Choosing operators to bound an electron attachment energy: one C–H σ bond and one unpaired electron of the radical cation of cyclobutanone with its C5–H11 bond stretched to 1.40 Å

C₄H₆O⁺, the radical cation of cyclobutanone (SMILES O=C1CCC1, with its heavy atoms numbered from the left), with its C5–H11 bond stretched from 1.09 to 1.40 Å. We keep 3 electrons in 3 atom-centred combinations of ROHF/6-31G orbitals of the doublet, and freeze the other 34. They are 1 = sp(C5→H11), 2 = s(H11), 3 = p(O).

Let a_p and b_p remove an up and a down electron from orbital p, and E_pq = a_p†a_q + b_p†b_q. Then H = Σ h_pq E_pq + ½ Σ (pq|rs) (E_pq E_rs − δ_qr E_ps) is defined by these rounded integrals, with h_pq = h_qp and (pq|rs) = (qp|rs) = (rs|pq). Any others are set to zero. That can drop small repulsion integrals, apart from their mean field, which we add to h. With that and the rounding, this H is only a model of the active space. Energies are in millihartree.
h11 = −1406, h22 = −1232, h33 = −1249, h12 = −268, h13 = 47, h23 = 3
(11|11) = 726, (11|22) = 417, (11|33) = 251, (22|22) = 745, (22|33) = 188, (33|33) = 609
(12|12) = 11, (13|13) = 6
(11|12) = −11, (11|13) = −4, (11|23) = −3, (22|12) = 5, (22|13) = −4, (22|23) = 5, (33|13) = −6

Let E₁ be the lowest energy of this finite-basis H for 3 electrons with total spin 1/2 (sector 1), and E₂ that for 4 electrons with total spin 0 (sector 2), in the same orbitals. To bound E₂ − E₁ we need both energies from both sides. ⟨H⟩ is linear in the moments γ_pq = ⟨E_pq⟩ and Γ(pq|rs) = ⟨E_pq E_rs⟩ − δ_qr γ_ps, the spin-free one- and two-electron reduced density matrices (RDMs). As H is real, we can take the state to be real, with γ_pq = γ_qp and Γ(pq|rs) = Γ(rs|pq) = Γ(qp|sr). Minimizing ⟨H⟩ over all values of the moments that meet a chosen set of necessary conditions is a semidefinite program, and gives a lower bound (the variational 2-RDM method, or bootstrap).

Our operators are the excitations E_pq, the triplet excitations M_pq = √6 b_p†a_q, the singlet pairs S_pq = b_q a_p + b_p a_q, the triplet pairs T_pq = √6 a_q a_p, the hole pairs S† and T†, and c_p = √2 a_p and c†. The square roots only clear fractions. Averaging a state over all directions of its spin leaves γ and Γ unchanged, so we always do so, for trial states too. Then γ and Γ determine the averages of our operators' products. Normal ordering gives
⟨M_pq†M_rs⟩ = 3δ_pr γ_qs − Γ(qp|rs) − 2Γ(qs|rp)
⟨S_pq†S_rs⟩ = Γ(pr|qs) + Γ(ps|qr)
⟨T_pq†T_rs⟩ = Γ(pr|qs) − Γ(ps|qr)
⟨c_p†c_q⟩ = γ_pq
For holes, replace γ_pq by 2δ_pq − γ_pq, and add 2δ_pq w_rs + 2δ_rs w_pq − δ_ps w_rq − δ_rq w_ps to each Γ(pq|rs), where w = δ − γ.

The N-representability conditions that we impose are:
- Sum rules, two for the number of electrons and one for the total spin: in sector 1, Σ γ_pp = 3, Σ_r Γ(pq|rr) = 2γ_pq and Σ Γ(pq|qp) = 0, and in sector 2, Σ γ_pp = 4, Σ_r Γ(pq|rr) = 3γ_pq and Σ_r Γ(pr|rq) = 0.
- Box bounds: 0 ≤ γ_pp ≤ 2, 0 ≤ Γ(pp|qq) ≤ 4, and any other γ is within ±1 and Γ within ±2.
- ⟨A†A⟩ ≥ 0 for each single operator A above.
- The square O†O has ⟨O†O⟩ ≥ 0 for every real combination O of the operators in a chosen basis, so that their moment matrix ⟨A†B⟩ is positive semidefinite. It has a block for each type of operator, and the constant 1 counts as type E. Complete blocks give the P (S, T), Q (S†, T†) and G (E, M) conditions. With only two holes, as in sector 2, Q alone would already be exact.

This H is small enough to diagonalize, so we do that first. To make a trial state for each sector, we take the main kets of its exact lowest state, and optimize and round their amplitudes. Each trial state, which we don't normalize, gives an upper bound. In its kets, pq creates the singlet pair a_p†b_q† + a_q†b_p†, pp creates a_p†b_p†, and a lone p creates a_p†.
ψ₁ = 100|12 3⟩ + 92|11 3⟩ + 61|22 3⟩ + 10|33 2⟩ + 9|33 1⟩ + 5|11 2⟩ − 3|22 1⟩
Its energy is U₁ ≈ −3442.386, and its correlation energy, counted from the determinant of its most occupied natural orbitals, is 22. The orbitals hold 1.14, 0.85 and 1.00 electrons, each rounded separately.

ψ₂ = 100|12 33⟩ + 84|11 33⟩ + 66|22 33⟩ + 9|11 23⟩ − 6|13 22⟩
Its energy is U₂ ≈ −3638.929, and its correlation energy, counted from the determinant of its most occupied natural orbitals, is 23. The orbitals hold 1.09, 0.92 and 1.99 electrons. We also solve each sector with complete blocks beforehand, and use those bounds and the exact energies to decide when to stop.

Each sector's gap is its U minus its lower bound, a gain is a rise of that bound, and the window on E₂ − E₁ is the sum of the two gaps. We use one basis for both sectors. We start with an empty basis. The bounds are then −3800 and −3957.

At each step we look for single operators or groups of up to three that would rule out either sector's minimizer, and shortlist them by cheap estimates that use the trial states. We try each candidate by solving both sectors again, and keep the one that narrows the window most per operator. Those that we show or work through are picked afterwards: the winner, the best for each sector alone, and a sample that favours the better ones. We give each with the lowest eigenvalue that its block would have at each sector's minimizer. It can gain only where that is negative. Choices are made before rounding, and ties or very near ties are broken arbitrarily. Gains, losses and computed bounds follow from the rounded gaps, so a very small gain or loss shows as zero. Moments, matrix entries, weights and other diagnostics are each rounded from unrounded values, so they can disagree in the last digits, or show as zero when small. Numbers are computed in floating point unless they are called proved. Proved bounds are rounded outwards, and their differences come from the printed numbers. By the minimizer we mean the optimal moments, taken near their analytic centre if they aren't unique.

The dual solution is a certificate: it writes ⟨H⟩ as the bound plus nonnegative terms, such as weighted squares. A term's slack is its value in ψ, so the slacks add up to the gap and show where the bound, or ψ, falls short. In a tight certificate, an operator's square can therefore have a large weight only if the operator nearly annihilates ψ. A certificate's split into squares isn't unique, so squares that we quote in different places can come from different splits.

Step 1. The gaps are 358 and 318. We try 17 candidates, and show 7.
Sector 2. The off-diagonal moments that lower the minimizer's energy most, relative to ψ₂, are γ13 = −1 (−0.08 in ψ₂; coefficient 94 in ⟨H⟩, counting every term with this moment), Γ(11|12) = 2 (0.53 in ψ₂; coefficient −22 in ⟨H⟩) and γ12 = 1 (0.95 in ψ₂; coefficient −536 in ⟨H⟩).
The minimizer in sector 2 has Γ(11|12) = 2 (0.53 in ψ₂; coefficient −22 in ⟨H⟩), γ11 = 1, Γ(11|11) = 0, Γ(11|22) = 1 and Γ(12|21) = 1. For O = M21 + 0.8 M11,
⟨O†O⟩ = [3γ11 − 2Γ(11|22) − Γ(12|21)] + 0.64[3γ11 − 3Γ(11|11)] − 4.8Γ(11|12) = 0.00 + 1.92 − 9.60 = −7.68, against 0.01 in ψ₂.
add | eigenvalue in sector 1 | in sector 2 | gain in sector 1 | in sector 2
E11, E12 | −2.5 | −1.5 | 67 | 51
E11, E12, E21 | −4.4 | −3.1 | 87 | 70
E11, E12, E22 | −3.6 | −2.2 | 79 | 59
M11, M21 | −3.5 | −4.7 | 38 | 62
M12, M21, M31 | −5.4 | −8.5 | 17 | 34
M21, M22, M32 | −8.7 | −7.1 | 46 | 60
S11, S12 | −4.0 | −3.1 | 64 | 61
We keep S11 and S12. The operator S12 − 0.9 S11 takes an electron from the antibonding combination of s(H11) and sp(C5→H11), φ2 − 0.9φ1 (where φ_p is orbital p), which holds only 0.04 electrons. So its square averages to only 0.038 in ψ₁, against 1.2 for S12 alone. The new certificate in sector 1 has S12 in the square of S11 − 0.34 S12, with weight 23.

Step 2. The gaps are 293.6 and 257.1. We try 11 candidates, and show 9.
The minimizer in sector 2 has Γ(12|12) = −2 (0.35 in ψ₂; coefficient 11 in ⟨H⟩), Γ(11|11) = 0.04 and Γ(22|22) = 0. For O = S11 + S22,
⟨O†O⟩ = 2Γ(11|11) + 2Γ(22|22) + 4Γ(12|12) = 0.08 + 0.00 − 8.00 = −7.92, against 2.9 in ψ₂.
add | eigenvalue 1 | eigenvalue 2 | gain 1 | gain 2
1, E31 | 0 | −0.61 | 0.0 | 49.6
M22, M32 | −4.7 | −4.7 | 23.6 | 19.9
M31, M33 | −7.1 | −5.9 | 9.7 | 7.9
S22 | −4.0 | −4.3 | 22.0 | 71.7
S23 | −1.2 | −0.056 | 0.0 | 0.0
S11†, S12† | −2.0 | −0.92 | 35.3 | 60.8
S11†, S22† | −4.0 | −4.0 | 22.0 | 22.0
S13†, S33† | −5.5 | −4.0 | 12.0 | 8.0
c1†, c3† | 0 | −0.61 | 0.0 | 50.8
We keep S22, which takes a singlet pair from s(H11). The operator S22 − 0.9 S12 takes an electron from the antibonding combination of s(H11) and sp(C5→H11), φ2 − 0.9φ1, which holds only 0.05 electrons. So its square averages to only 0.076 in ψ₂, against 0.56 for S22 alone. The new certificate in sector 2 has S22 in the square of S22 − 0.42 S12 + 0.03 S11, with weight 90, and its cross terms with S22 supply all of the coefficient 11 of Γ(12|12) in ⟨H⟩.

Step 3. The gaps are 271.6 and 185.4. We try 10 candidates, and show 8.
Sector 1. Terms with most slack, taking at most one from each block: 73(1 + γ13) has 67; the square of S22 + 0.86 S11 − 0.14 S12 with weight 19 has 37; 524(1 − γ12) has 27.
Sector 2. Off the diagonal, the energy is lowered most by γ13 = −1 (−0.08 in ψ₂; coefficient 94 in ⟨H⟩), γ12 = 1 (0.95 in ψ₂; coefficient −536 in ⟨H⟩), Γ(22|23) = −2 (0.04 in ψ₂; coefficient 10 in ⟨H⟩) and Γ(13|33) = 1 (−0.08 in ψ₂; coefficient −12 in ⟨H⟩).
The minimizer in sector 1 has Γ(12|21) = −1 (0.62 in ψ₁; coefficient 11 in ⟨H⟩), Γ(12|22) = 0 (0.38 in ψ₁; coefficient 10 in ⟨H⟩), γ22 = 1 (0.85 in ψ₁), γ11 = 1, γ12 = 1, Γ(11|22) = 1 and Γ(22|22) = 0. For O = S12† + S22†,
⟨O†O⟩ = [2 − γ11 − γ22 + Γ(11|22) + Γ(12|21)] + [4 − 4γ22 + 2Γ(22|22)] + 2[2Γ(12|22) − 2γ12] = 0.00 + 0.00 − 4.00 = −4.00, against 0.01 in ψ₁.
add | eigenvalue 1 | eigenvalue 2 | gain 1 | gain 2
M13, M23 | −3.5 | −1.0 | 17.1 | 50.1
M22, M32 | −4.7 | −4.6 | 23.6 | 17.6
M31, M33 | −7.1 | −5.1 | 9.7 | 6.8
S13 | −4.0 | −5.1 | 8.0 | 16.9
S33 | −4.0 | −2.5 | 12.0 | 6.9
S11†, S12† | −2.0 | −0.27 | 40.0 | 13.9
S12†, S22† | −2.0 | −0.84 | 74.0 | 43.6
S13†, S33† | −5.5 | −3.9 | 12.0 | 8.0
We keep S12† and S22†. The operator S12† + 0.9 S22† puts an electron into the bonding combination of sp(C5→H11) and s(H11), φ1 + 0.9φ2, which already holds 1.96 electrons. So its square averages to only 0.040 in ψ₁, against 1.2 for S12† alone. The new certificate in sector 1 has S12† in the square of S22† + 0.65 S12†, with weight 57, and its cross terms with S12† supply −149 of the coefficient −536 of γ12 in ⟨H⟩.

Step 4. The gaps are 197.6 and 141.8. We try 14 candidates, and show 8.
Sector 1. Slack in each block or other part of the certificate, leaving out any that rounds to zero: box bounds 150, single operators 36, S 6, S† 6.
Sector 1. Terms with most slack: 73(1 + γ13) has 67; the square of S11† with weight 69 has 33.
Sector 2. Slack by part: box bounds 119, single operators 21, S 1, S† 1.
The minimizer in sector 1 has Γ(13|33) = 2 (−0.06 in ψ₁; coefficient −12 in ⟨H⟩), γ13 = −1 (−0.08 in ψ₁; coefficient 94 in ⟨H⟩), γ11 = 1.04, γ33 = 1, Γ(11|33) = 1.17, Γ(13|31) = −1 and Γ(33|33) = 0. For O = S13† − S33†,
⟨O†O⟩ = [2 − γ11 − γ33 + Γ(11|33) + Γ(13|31)] + [4 − 4γ33 + 2Γ(33|33)] − 2[2Γ(13|33) − 2γ13] = 0.13 + 0.00 − 12.00 = −11.87, against 0.3 in ψ₁.
add | eigenvalue 1 | eigenvalue 2 | gain 1 | gain 2
E11, E13, E31 | −4.3 | −3.7 | 21.7 | 17.4
M22, M32 | −4.4 | −4.8 | 19.1 | 16.5
S13 | −4.4 | −5.0 | 8.0 | 16.3
S23 | −3.5 | −3.3 | 21.8 | 16.4
S11† | −0.91 | −0.58 | 62.1 | 26.4
S13†, S33† | −6.5 | −5.2 | 14.8 | 15.8
S23† | −1.8 | −3.7 | 10.5 | 20.0
c1†, c3† | −0.022 | −0.55 | 1.2 | 37.6
We keep S11†, which puts a singlet pair into sp(C5→H11). The operator S11† + 0.9 S12† puts an electron into the bonding combination of sp(C5→H11) and s(H11), φ1 + 0.9φ2, which already holds 1.96 electrons. So its square averages to only 0.11 in ψ₁, against 0.47 for S11† alone. The new certificate in sector 1 has S11† in the square of S11† + 0.79 S12† + 0.19 S22†, with weight 80, and its cross terms with S11† supply −252 of the coefficient −536 of γ12 in ⟨H⟩.

Step 5. The gaps are 135.5 and 115.4. We try 13 candidates, and show 7.
Sector 1. Terms with most slack: 73(1 + γ13) has 67; 11(2 + Γ(22|23)) has 23.
The minimizer in sector 2 has γ13 = −1 (−0.08 in ψ₂; coefficient 94 in ⟨H⟩), γ11 = 1.09 and γ33 = 2. For O = c3† − 0.6 c1†,
⟨O†O⟩ = [2 − γ33] + 0.36[2 − γ11] + 1.2γ13 = 0.00 + 0.33 − 1.20 = −0.87, against 0.24 in ψ₂.
add | eigenvalue 1 | eigenvalue 2 | gain 1 | gain 2
1, E31 | −0.52 | −0.62 | 5.1 | 60.9
E11, E13, E33 | −3.5 | −2.5 | 10.9 | 7.9
S13 | −4.3 | −5.1 | 8.0 | 17.3
S23 | −3.6 | −3.3 | 21.8 | 16.7
S23† | −1.7 | −3.7 | 8.2 | 20.0
S33† | −3.9 | −3.8 | 12.0 | 12.0
c1†, c3† | −0.075 | −0.64 | 4.9 | 62.8
We keep S23, which takes a singlet pair from s(H11) and p(O).

Step 6. The gaps are 113.7 and 98.7. We try 12 candidates, and show 7.
Sector 1. Slack by part: box bounds 105, single operators 5, S 3, S† 1.
Sector 1. Off the diagonal, the energy is lowered most by γ13 = −1 (−0.08 in ψ₁; coefficient 94 in ⟨H⟩), Γ(13|33) = 2 (−0.06 in ψ₁; coefficient −12 in ⟨H⟩) and Γ(13|13) = −2 (0.00 in ψ₁; coefficient 6 in ⟨H⟩).
Sector 2. Slack by part: box bounds 96, single operators 2, S 1.
Sector 2. Terms with most slack: 48(1 + γ13) has 44; 11(2 + Γ(13|22)) has 20; 6.0(2 + Γ(13|13)) has 12.
The minimizer in sector 1 has Γ(23|33) = −2 (−0.05 in ψ₁; coefficient 0 in ⟨H⟩), Γ(22|33) = 0.87, Γ(23|32) = 0 and Γ(33|33) = 0. For O = S33 + 0.9 S23,
⟨O†O⟩ = 2Γ(33|33) + 0.81[Γ(22|33) + Γ(23|32)] + 3.6Γ(23|33) = 0.00 + 0.70 − 7.20 = −6.50, against 0.20 in ψ₁.
add | eigenvalue 1 | eigenvalue 2 | gain 1 | gain 2
E11, E13, E31 | −4.1 | −3.9 | 22.2 | 19.9
E11, E13, E33 | −3.5 | −2.5 | 11.5 | 7.9
S13 | −4.4 | −5.2 | 8.0 | 18.8
S33 | −5.7 | −3.5 | 18.0 | 11.3
S13†, S33† | −6.7 | −5.7 | 24.2 | 32.6
S23† | −0.48 | −0.84 | 3.6 | 22.4
c1†, c3† | −0.070 | −0.64 | 4.6 | 62.5
We keep c1† and c3†. To see why c3† and c1† go together, note that c3†|11 23⟩ = c1†|12 33⟩. These kets have amplitudes 9 and 100 in ψ₂, so they cancel in c3† − 0.09 c1†. Its square averages to 0.000019 in ψ₂, against 0.0074 for c3† alone. The new certificate in sector 2 has c1† in the square of c3† − 0.1 c1†, with weight 351, and its cross terms with c1† supply 70 of the coefficient 94 of γ13 in ⟨H⟩.

Step 7. The gaps are 109.1 and 36.2. We try 13 candidates, and show 7.
The minimizer in sector 1 has Γ(23|33) = −2 (−0.05 in ψ₁; coefficient 0 in ⟨H⟩), Γ(22|33) = 0.91, Γ(23|32) = 0 and Γ(33|33) = 0. For O = S33 + 0.9 S23,
⟨O†O⟩ = 2Γ(33|33) + 0.81[Γ(22|33) + Γ(23|32)] + 3.6Γ(23|33) = 0.00 + 0.74 − 7.20 = −6.46, against 0.20 in ψ₁.
add | eigenvalue 1 | eigenvalue 2 | gain 1 | gain 2
E13, E31 | −2.0 | −1.6 | 11.9 | 11.3
S13 | −4.4 | −4.7 | 7.6 | 17.4
S33 | −5.7 | −3.5 | 18.0 | 11.3
S13†, S33† | −6.6 | −5.6 | 24.0 | 29.9
S23† | −0.49 | −1.5 | 3.5 | 3.9
S33† | −3.8 | −3.8 | 12.0 | 11.9
c2† | −0.46 | −0.046 | 7.1 | 0.5
We keep S33, which takes a singlet pair from p(O).

Step 8. The gaps are 91.1 and 24.90. We try 12 candidates, and show 8.
Sector 1. Terms with most slack: the square of c1† − 0.95 c3† with weight 41 has 66.
Sector 2. Slack by part: box bounds 15.8, S 9.0, c† 0.1.
The minimizer in sector 1 has Γ(13|33) = 2 (−0.06 in ψ₁; coefficient −12 in ⟨H⟩), Γ(11|33) = 1.09, Γ(13|31) = −1.00 and Γ(33|33) = 0.00. For O = S13 − S33,
⟨O†O⟩ = [Γ(11|33) + Γ(13|31)] + 2Γ(33|33) − 4Γ(13|33) = 0.09 + 0.00 − 8.00 = −7.91, against 0.82 in ψ₁.
add | eigenvalue 1 | eigenvalue 2 | gain 1 | gain 2
E11, E13 | −2.2 | −0.54 | 10.7 | 2.05
E11, E13, E33 | −3.4 | −2.0 | 10.8 | 5.81
M31, M33 | −6.3 | −6.3 | 8.5 | 8.34
S13 | −5.9 | −4.1 | 8.0 | 14.70
S13† | −1.9 | −2.9 | 3.7 | 8.76
S13†, S33† | −6.3 | −5.3 | 11.8 | 18.87
S33† | −0.024 | −3.1 | 0.0 | 3.53
c2† | −0.046 | −0.52 | 3.8 | 5.10
We keep S13, which takes a singlet pair from sp(C5→H11) and p(O). The operator S13 − 1.1 S23 takes an electron from the antibonding combination of sp(C5→H11) and s(H11), φ1 − 1.1φ2, which holds only 0.05 electrons. So its square averages to only 0.12 in ψ₂, against 1.1 for S13 alone. The new certificate in sector 2 has S13 in the square of S23 − 0.54 S13 + 0.49 S12 − 0.38 S11 + …, with weight 7.6, and its cross terms with S13 supply −4.0 of the coefficient −6 of Γ(11|23) in ⟨H⟩.

Step 9. The gaps are 83.1 and 10.20. We try 11 candidates, and show 10.
The minimizer in sector 1 has γ13 = −0.95 (−0.08 in ψ₁; coefficient 94 in ⟨H⟩), γ11 = 1.09, γ33 = 1, Γ(11|11) = 0.46, Γ(11|13) = 0, Γ(11|33) = 1.09 and Γ(13|31) = −1.00. For O = S13† − 0.9 S11†,
⟨O†O⟩ = [2 − γ11 − γ33 + Γ(11|33) + Γ(13|31)] + 0.81[4 − 4γ11 + 2Γ(11|11)] − 1.8[2Γ(11|13) − 2γ13] = 0.00 + 0.45 − 3.42 = −2.97, against 0.67 in ψ₁.
add | eigenvalue 1 | eigenvalue 2 | gain 1 | gain 2
E13, E22 | −1.4 | 0.40 | 26.9 | 0.00
E22, E31 | −1.3 | −0.27 | 24.1 | 3.48
M12, M32 | −2.1 | −1.3 | 11.9 | 3.48
M13, M23, M31 | 0.49 | −4.3 | 0.0 | 6.27
M31, M33 | −0.35 | −2.7 | 6.4 | 2.38
M32, M33 | −0.72 | −2.5 | 1.6 | 2.79
S13† | −1.8 | −1.4 | 67.6 | 3.11
S23† | −1.7 | −1.5 | 7.7 | 3.92
S33† | −0.024 | −3.3 | 0.0 | 6.60
T12, T13 | −3.1 | 0.012 | 5.6 | 0.00
We keep S13†, which puts a singlet pair into sp(C5→H11) and p(O).

Step 10. The gaps are 15.53 and 7.09. We try 11 candidates, and show 6.
The minimizer in sector 2 has Γ(13|23) = −1.08 (0.00 in ψ₂; coefficient 0 in ⟨H⟩), γ22 = 0.92, γ33 = 1.99, Γ(11|33) = 2.17, Γ(13|31) = −1.08, Γ(22|33) = 1.82 and Γ(23|32) = −0.90. For O = M32 − 0.7 M13,
⟨O†O⟩ = [3γ22 − 2Γ(22|33) − Γ(23|32)] + 0.49[3γ33 − 2Γ(11|33) − Γ(13|31)] + 4.2Γ(13|23) = 0.02 + 1.33 − 4.54 = −3.19, against 1.3 in ψ₂.
add | eigenvalue 1 | eigenvalue 2 | gain 1 | gain 2
E32, E33 | −0.57 | −0.0059 | 2.85 | 0.10
M13, M23, M31 | 0.24 | −4.2 | 0.00 | 4.77
M13, M32 | 0.84 | −2.2 | 0.00 | 4.32
S23† | −1.6 | −0.43 | 8.35 | 2.17
S33† | −0.72 | −3.2 | 9.80 | 6.99
c2† | −0.60 | 0 | 4.87 | 0.00
We keep S33†, which puts a singlet pair into p(O).

Step 11. The gaps are 5.73 and 0.104. We try 10 candidates, and show 7.
Sector 1. Slack by part: single operators 1.2, S 3.9, S† 0.6.
Sector 1. Terms with most slack: the square of S11 + 0.84 S23 + 0.72 S33 − 0.42 S22 + … with weight 5.2 has 3.7.
Sector 2. Slack by part: S 0.098, S† 0.004, c† 0.002.
Sector 2. Terms with most slack: the square of S12 − 0.78 S22 − 0.57 S11 + … with weight 100 has 0.094.
The minimizer in sector 2 has Γ(12|22) = 0.4226 (0.4205 in ψ₂; coefficient 10 in ⟨H⟩) and Γ(22|22) = 0.2830 (0.2798 in ψ₂). For A = M12 and B = M22,
⟨A†A⟩ = 3γ22 − 2Γ(11|22) − Γ(12|21) = 0.84182
⟨A†B⟩ = −3Γ(12|22) = −1.26780, ⟨B†B⟩ = 3γ22 − 3Γ(22|22) = 1.9084
So O = A + 0.66B has ⟨O†O⟩ = −0.00038, against 0.000001 in ψ₂.
add | eigenvalue 1 | eigenvalue 2 | gain 1 | gain 2
E13, E21, E23 | −0.61 | 0.040 | 3.01 | 0.000
M12, M22 | −0.027 | −0.00029 | 0.54 | 0.028
M12, M22, M31 | −0.93 | −0.0070 | 3.03 | 0.061
M12, M31 | 0.10 | −0.0022 | 0.00 | 0.020
M31, M32 | −0.29 | −0.00026 | 0.74 | 0.014
S23† | −0.94 | −0.0081 | 3.22 | 0.094
T12†, T23† | −0.42 | 0 | 2.74 | 0.000
We keep S23†, which puts a singlet pair into s(H11) and p(O). Note that S13†|12 3⟩ = −S23†|11 3⟩. These kets have amplitudes 100 and 92 in ψ₁, so they cancel in S13† + 1.1 S23†. Its square averages to 0.074 in ψ₁, against 0.42 for S13† alone. The new certificate in sector 1 has S23† in the square of S13† + 0.99 S23† + 0.22 S11† + 0.1 S12† + …, with weight 8.7.

Step 12. The gaps are 2.505 and 0.010. We try 10 candidates, and show 8.
Sector 1. Slack by part: single operators 0.78, S 0.86, S† 0.87.
Sector 1. Terms with most slack: the square of S11 − 0.72 S22 − 0.46 S12 + 0.25 S33 + … with weight 34 has 0.5; the square of S33† + 0.59 S23† + 0.57 S11† + 0.27 S13† + … with weight 14 has 0.5.
Sector 2. Terms with most slack: the square of S11† − 0.91 S13† + 0.67 S12† + 0.07 S22† + … with weight 130 has 0.010.
The minimizer in sector 1 has Γ(12|31) = −0.13 (−0.06 in ψ₁; coefficient 0 in ⟨H⟩), Γ(12|21) = 0.629 (0.616 in ψ₁; coefficient 11 in ⟨H⟩), Γ(11|23) = 0.07 (0.01 in ψ₁; coefficient −6 in ⟨H⟩), Γ(11|22) = 0.629, Γ(11|33) = 1.14 and Γ(13|31) = −0.53. For O = T12 − 0.1 T13,
⟨O†O⟩ = [Γ(11|22) − Γ(12|21)] + 0.01[Γ(11|33) − Γ(13|31)] − 0.2[Γ(11|23) − Γ(12|31)] = 0.000 + 0.017 − 0.040 = −0.023, against 0.0062 in ψ₁.
add | eigenvalue 1 | eigenvalue 2 | gain 1 | gain 2
M11, M13, M22 | −0.036 | 0 | 1.327 | 0.000
M11, M22 | −0.024 | 0.010 | 0.898 | 0.000
M11, M22, M31 | −0.036 | 0 | 2.098 | 0.000
M12, M22 | −0.016 | 0 | 0.568 | 0.000
M21, M22 | −0.013 | 0.015 | 1.321 | 0.000
T12, T13 | −0.024 | 0.0019 | 2.202 | 0.000
T12†, T13† | −0.024 | 0 | 1.689 | 0.000
T12†, T23† | −0.024 | 0 | 1.770 | 0.000
We keep T12 and T13. Note that T12|11 2⟩ = T13|11 3⟩. These kets have amplitudes 5 and 92 in ψ₁, so they cancel in T12 − 0.054 T13. Its square averages to 0.00056 in ψ₁, against 0.0031 for T12 alone. The new certificate in sector 1 has T13 in the square of T12 − 0.04 T13, with weight 193.

With 16 operators added, the gaps are 0.303 and 0.010. We stop here, because little is left to gain in this way. Complete blocks would leave 0.023 and 0.010. This is what each of the earlier choices is now worth:
operators | loss in sector 1 if removed | in sector 2
S11, S12 | 162.3 | 0.000
S22 | 87.6 | 0.000
S12†, S22† | 144.1 | 82.4
S11† | 69.7 | 33.6
S23 | 18.40 | 0.000
c1†, c3† | 0.000 | 0.000
S33 | 4.06 | 0.000
S13 | 69.9 | 0.000
S13† | 73.4 | 0.622
S33† | 5.07 | 4.91
S23† | 5.43 | 0.094

The sum-of-squares certificate for the conditions that we chose, rounded to rational numbers and verified in exact arithmetic, proves E₁ ≥ −3442.689. These are some of its main squares:
weight | operator | slack
117 | S11† + 0.44 S12† − 0.18 S22† − 0.09 S13† + … | 0.049
100 | S12 − 0.79 S22 − 0.57 S11 − 0.06 S13 + … | 0.016
99 | S22† + 0.92 S12† + 0.06 S33† − 0.06 S23† + … | 0.005
32 | S22 − 0.67 S11 − 0.31 S13 − 0.28 S33 + … | 0.060

The sum-of-squares certificate for the conditions that we chose, rounded to rational numbers and verified in exact arithmetic, proves E₂ ≥ −3638.940. These are some of its main squares:
weight | operator | slack
370 | S33† − 0.05 S13† + … | <0.0001
360 | S13† + 0.38 S23† − 0.05 S11† + … | 0.003
237 | S23† − 0.07 S12† + 0.03 S11† + … | 0.001
205 | S12† + 0.68 S22† + 0.64 S11† | 0.003

With the trial states, we have proved −3442.689 ≤ E₁ ≤ −3442.385 and −3638.940 ≤ E₂ ≤ −3638.929, and so −196.555 ≤ E₂ − E₁ ≤ −196.240. In particular, sector 2 is the lower. This holds for this rounded H, and is not a bound for the real molecule. Our earlier diagonalization gave E₂ − E₁ ≈ −196.543.